Handy–Bessis bounds for a superconducting island with Josephson energy −6 cos φ − 2 cos 2φ + 5 cos 3φ

A superconducting island has H = 4n² + V in units of its charging energy e²/2C, with V = −6 cos φ − 2 cos 2φ + 5 cos 3φ. The phase φ has period 2π, and n = −i d/dφ counts Cooper pairs, with no cut-off. V has local minima of −7.85 at φ ≈ ±0.847; a local minimum of −1.00 at φ = π; a local maximum of −3.00 at φ = 0; local maxima of 9.03 at φ ≈ ±2.13. Bound the lowest level, E₀.

Bounds, including derived ones, are rounded outwards (lower ones down, upper ones up). Widths come from the printed numbers.

The lowest state has no node, so cₜ = ∫ψ cos tφ dφ are the moments of a positive measure. For a test function h, (H − E)h = R with
  R = −4h″ + (−6 cos φ − 2 cos 2φ + 5 cos 3φ − E)h.
At E = E₀, ∫Rψ dφ = 0. Taking h = cos tφ gives
  2.5cₜ₊₃ − cₜ₊₂ − 3cₜ₊₁ + [4t² − E]cₜ − 3cₜ₋₁ − cₜ₋₂ + 2.5cₜ₋₃ = 0
With c₀ = 1, in terms of E, c₁ and c₂,
  c₃ = 0.2E + 1.2c₁ + 0.4c₂
  c₄ = 1.2 + 0.08E − 0.72c₁ + 0.4Ec₁ + 0.36c₂
  c₅ = 0.88 + 0.272E + 1.352c₁ + 0.16Ec₁ − 5.776c₂ + 0.4Ec₂
  c₆ = (495 − 1672E + 50E² − 10752c₁ + 640Ec₁ − 4024c₂ + 200Ec₂)/625
  c₇ = (−91710 − 6474E + 200E² + 42541c₁ − 31020Ec₁ + 500E²c₁ − 55758c₂ + 2350Ec₂)/3125

Their Toeplitz matrix must be positive. Where that fails, some h has R > 0, which the integral above forbids at E₀. At E = −5,
  h = 9 + 6 cos φ − cos 3φ
  h″ = −6 cos φ + 9 cos 3φ
  R = 24.5 − 5 cos φ − 18 cos 2φ − 2 cos 3φ + 18 cos 4φ + cos 5φ − 2.5 cos 6φ
R is positive, with minimum 1.8 at φ ≈ ±0.666. As h > 0 too, the local energy E + R/h exceeds E, and E₀ > −5 (Barta).
At E = −3.266,
  h = 1711.7 + 1642.2 cos φ + 194 cos 2φ − 167 cos 3φ − 66 cos 4φ − 8 cos 5φ + 2 cos 6φ + cos 7φ
  h″ = −1642.2 cos φ − 776 cos 2φ + 1503 cos 3φ + 1056 cos 4φ + 200 cos 5φ − 72 cos 6φ − 49 cos 7φ
  R = 52.3122 − 75.1748 cos φ + 40.104 cos 2φ − 12.122 cos 3φ − 2.556 cos 4φ + 16.872 cos 5φ − 35.968 cos 6φ + 36.266 cos 7φ − 25 cos 8φ + 4 cos 9φ + 2.5 cos 10φ
R is positive, with minimum 0.77 at φ ≈ ±0.857. Also h > 0, so E₀ > −3.266.
At E = −3,
  h = −2170 − 2350 cos φ − 250 cos 2φ + 200 cos 3φ + 100 cos 4φ + cos 5φ
  h″ = 2350 cos φ + 1000 cos 2φ − 1800 cos 3φ − 1600 cos 4φ − 25 cos 5φ
  R = 1290 − 905 cos φ + 67.5 cos 2φ − 251 cos 3φ + 472 cos 4φ − 1022 cos 5φ + 397 cos 6φ + 249 cos 7φ + 2.5 cos 8φ
R is positive, with minimum 180 at φ ≈ ±1.30. Here h < 0, so the local energy E + R/h is below E, and E₀ < −3.
At E = −3.25,
  h = −1716 − 1672 cos φ − 192.4 cos 2φ + 167 cos 3φ + 67 cos 4φ + 8 cos 5φ − 2 cos 6φ − cos 7φ
  h″ = 1672 cos φ + 769.6 cos 2φ − 1503 cos 3φ − 1072 cos 4φ − 200 cos 5φ + 72 cos 6φ + 49 cos 7φ
  R = 48.9 − 57.3 cos φ + 16.3 cos 2φ + 9.95 cos 3φ − 7.35 cos 4φ − 16 cos 5φ + 35 cos 6φ − 33.75 cos 7φ + 25 cos 8φ − 4 cos 9φ − 2.5 cos 10φ
R is positive, with minimum 3.9 at φ ≈ ±1.18. Here h < 0, so the local energy E + R/h is below E, and E₀ < −3.25.
The table has the best bounds found as more moments are used, each with an exactly checked h. Diagonalization guides the search for E. The interval's width is relative to the first excitation energy, E₁ − E₀ ≈ 5.79.

moments up to | largest parity block | E₀ | width | seconds
harmonic 4 | 3 | [−6.8, 2.1] | 1.5 | 0.04
harmonic 6 | 4 | [−4.4, −0.9] | 0.60 | 0.03
harmonic 8 | 5 | [−3.42, −3.10] | 0.055 | 0.04
harmonic 10 | 6 | [−3.264, −3.253] | 0.0019 | 0.05
harmonic 12 | 7 | [−3.2593, −3.2579] | 2.4×10⁻⁴ | 0.05
harmonic 14 | 8 | [−3.258580, −3.258554] | 4.5×10⁻⁶ | 0.06
harmonic 16 | 9 | [−3.25856764, −3.25856686] | 1.3×10⁻⁷ | 0.08

E₀ is concave in the coefficient of cos φ in V, with slope ⟨cos φ⟩. The same method gives E₀ ≥ −3.4660336 at −6.3 and E₀ ≥ −3.0531683 at −5.7. The chords to E₀ ≤ −3.25856686 at −6 put ⟨cos φ⟩ in [0.6846, 0.6916], and diagonalization gives 0.6882.

Perturbation theory about the free island multiplies its lowest state by 1 + h₁ + h₂ + …, with
  h₁ = (108 cos φ + 9 cos 2φ − 10 cos 3φ)/72
  h₂ = (73800 cos φ + 4320 cos 2φ + 10800 cos 3φ − 13095 cos 4φ − 936 cos 5φ + 500 cos 6φ)/207360
Its partial sums, of the terms as rounded, compare with the best bounds on E₀ as follows.

order | energy term | sum | (sum − nearer bound)/(E₁ − E₀)
0 and 1 | 0 | 0 | 0.56
2 | −179/36 ≈ −4.97 | −4.97 | −0.30
3 | −23/24 ≈ −0.96 | −5.93 | −0.46
4 | ≈ 5.25 | −0.68 | 0.45
5 | ≈ 3.59 | 2.91 | 1.1
6 | ≈ −11.09 | −8.18 | −0.85

Let E* be the lowest level for V = −6 cos φ − 2 cos 2φ + 2.5 cos 3φ. With test functions h,
  R = −4h″ + (−6 cos φ − 2 cos 2φ + 2.5 cos 3φ − E)h
  1.25cₜ₊₃ − cₜ₊₂ − 3cₜ₊₁ + [4t² − E]cₜ − 3cₜ₋₁ − cₜ₋₂ + 1.25cₜ₋₃ = 0
  c₃ = 0.4E + 2.4c₁ + 0.8c₂
  c₄ = 2.4 + 0.32E − 0.48c₁ + 0.8Ec₁ + 2.04c₂
  c₅ = 2.72 + 1.216E + 6.776c₁ + 0.64Ec₁ − 9.248c₂ + 0.8Ec₂
At E = −3.28,
  h = 348 + 350 cos φ + 66 cos 2φ − 8.6 cos 3φ − 6 cos 4φ − cos 5φ
  h″ = −350 cos φ − 264 cos 2φ + 77.4 cos 3φ + 96 cos 4φ + 25 cos 5φ
  R = 14.69 − 4.4 cos φ − 5.47 cos 2φ + 3.192 cos 3φ − 3.38 cos 4φ + 5.82 cos 5φ − 1.75 cos 6φ − 6.5 cos 7φ − 1.25 cos 8φ
R is positive, with minimum 0.95 at φ = 0. Also h > 0, so E* > −3.28.
At E = −3.24,
  h = −344 − 350 cos φ − 66 cos 2φ + 8.4 cos 3φ + 6 cos 4φ + cos 5φ
  h″ = 350 cos φ + 264 cos 2φ − 75.6 cos 3φ − 96 cos 4φ − 25 cos 5φ
  R = 11.94 − 5.4 cos φ + 0.71 cos 2φ − 1.384 cos 3φ + 3.74 cos 4φ − 5.66 cos 5φ + 1.5 cos 6φ + 6.5 cos 7φ + 1.25 cos 8φ
R is positive, with minimum 0.30 at φ ≈ ±1.29. Here h < 0, so the local energy E + R/h is below E, and E* < −3.24.
Moments up to harmonic 16 put E* in [−3.25757205, −3.25757199], and E* − E₀ in [0.00099481, 0.00099565].